18 bosons on Haldane's sphere at 2l = 11 with Coulomb repulsion

N = 18 bosons share the 12 orbitals of one Landau level on a sphere, a finite shell with l = 11/2. That is one flux quantum above the value 2l = (2/3) N − 2 of the Read–Rezayi ν = 3/2 state. With n_m the number of pairs of angular momentum 2l − m (m even), and Haldane's pseudopotentials V_m as coefficients,
H = 0.9602 n₀ + 0.3766 n₂ + 0.2885 n₄ + 0.2515 n₆ + 0.2328 n₈ + 0.2241 n₁₀.
These are the rounded values for 1/r (in units of e²/εℓ) in the n = 0 Landau level, with r the chord in magnetic lengths ℓ and radius √(11/2). There is no neutralizing background. Bound the ground-state energy E.

Bounds are rounded outwards (lower ones down, upper ones up), and the certificate's constant down. Gaps come from the printed numbers.

The 6 numbers n_m ≥ 0 sum to 153. Spread evenly over the pair states they give 75.79, the mean energy of all 3.5×10⁷ states. The occupations 300090000060 of the L_z orbitals give E ≤ 64.67. An unrestricted condensate (0.1 s) gives E ≤ 66.44. The best vector in 609,734 occupation states (62 s) gives E ≤ 60.73. Gaps to the best upper bound are given as shares of the 15.06 gained below that mean.

Minimizing ⟨H⟩ over mean n_m, under conditions that every state obeys, bounds E from below. The rank-k density multipole has the square G_k = 18 + 2 Σ R_k(m) n_m ≥ 0, where the 6j symbol in R_k(m) = 12(−1)^m{11/2 11/2 11−m; 11/2 11/2 k} makes it a polynomial in x = (11 − m)(12 − m)/71.5 − 1: R₁ = x, R₂ = (429 x² + 6 x − 143)/280.
With G₁ alone, the minimum 48.61 has n₂ = 864/17 and n₄ ≈ 102.18, where R₁ ≈ 0.259, −0.217 and G₁ = 0. Dually, with rounded multipliers, every V_m ≥ 0.3286 + 0.1853 R₁, and Σ R_k n_m ≥ −9, so E ≥ 153·0.3286 − 9·0.1853 ≥ 48.60.
With G₁ and G₂ alone, the minimum 51.76 has n₀ = 30/91, n₂ ≈ 113.04 and n₁₀ ≈ 39.63, where R₂ ≈ 0.604, −0.403, 0.916 and G₁ = G₂ = 0. Dually, again with rounded multipliers, every V_m ≥ 0.3836 + 0.4584 R₁ + 0.3122 R₂, so E ≥ 153·0.3836 − 9·0.7706 ≥ 51.75.
With G₁, …, G₃ alone, the minimum 58.88 has n₀ ≈ 16.37, n₂ ≈ 73.46, n₆ ≈ 42.55 and n₈ ≈ 20.62, where R₃ ≈ 0.363, −0.393, 0.408, −0.167 and G₁ = G₂ = G₃ = 0.
With G₁, …, G₄ alone, the minimum 59.00 has n₀ ≈ 16.68, n₂ ≈ 72.26, n₆ ≈ 49.29, n₈ ≈ 8.28 and n₁₀ ≈ 6.49, where R₄ ≈ 0.181, 0.055, −0.390, −0.176, 0.720 and G₁ = G₂ = G₃ = G₄ = 0.
Each row gives the bound, and the multipole that its minimum violates most, both from unrounded n_m.
conditions | E ≥ | gap | worst multipole | time
G_k, k ≤ 1 | 48.61 | 80% | G₂ = −114 | <1 ms
G_k, k ≤ 2 | 51.76 | 60% | G₃ = −136 | <1 ms
G_k, k ≤ 3 | 58.88 | 12% | G₄ = −8.4 | <1 ms
G_k, k ≤ 4 | 59.00 | 11% | all ≥ 0 | <1 ms
Onsager's choice, subtracting the potential's own multipole expansion, gives 57.16 (gap 24%).

A rounded certificate for the full linear program subtracts
0.1882 G₁ + 0.1313 G₂ + 0.0624 G₃ + 0.0146 G₄
from H, leaving the constant −7.13700 and pair energies ≥ 0.43223. So E ≥ 153·0.43223 − 7.13700 ≥ 58.99. The best trial state's excess of 1.74 over that sits, by unrounded values, in G₃ (37%), G₄ (22%), G₂ (21%), n₄ (15%) and G₁ (4%), with the other 1% in smaller terms. The unrounded certificate, which isn't printed, proves the stronger 59.00.

In all, 59.00 ≤ E ≤ 60.73, with the lower bound from the unrounded certificate.

The mean n_m at each optimum, and the structure factor from all the unrounded n_m (uncertified):
m | x | spread evenly | linear program | best trial
0 | 0.85 | 45.12 | 16.68 | 20.70
2 | 0.26 | 37.27 | 72.26 | 56.99
4 | −0.22 | 29.42 | 0 | 24.63
6 | −0.58 | 21.58 | 49.29 | 29.08
8 | −0.83 | 13.73 | 8.28 | 15.19
10 | −0.97 | 5.88 | 6.49 | 6.41
G_k/18 for k = 1, …, 11, linear program: 0, 0, 0, 0, 4.31, 5.90, 1.31, 0.79, 3.10, 2.85, 2.35.
Best trial: 0.02, 0.16, 0.58, 1.48, 3.16, 3.46, 2.44, 2.14, 2.51, 2.60, 2.48.

Adding ⟨H⟩ ≤ 60.73 and extremizing each quantity proves that every ground state has 16.67 ≤ ⟨n₀⟩ ≤ 21.34, 45.84 ≤ ⟨n₂⟩ ≤ 73.78, 1.86 ≤ ⟨G₆⟩ ≤ 119.75 and G₁ ≤ 9.16. As L(L + 1) = 35.75 G₁, its angular momentum is L ≤ 17, out of a possible 99.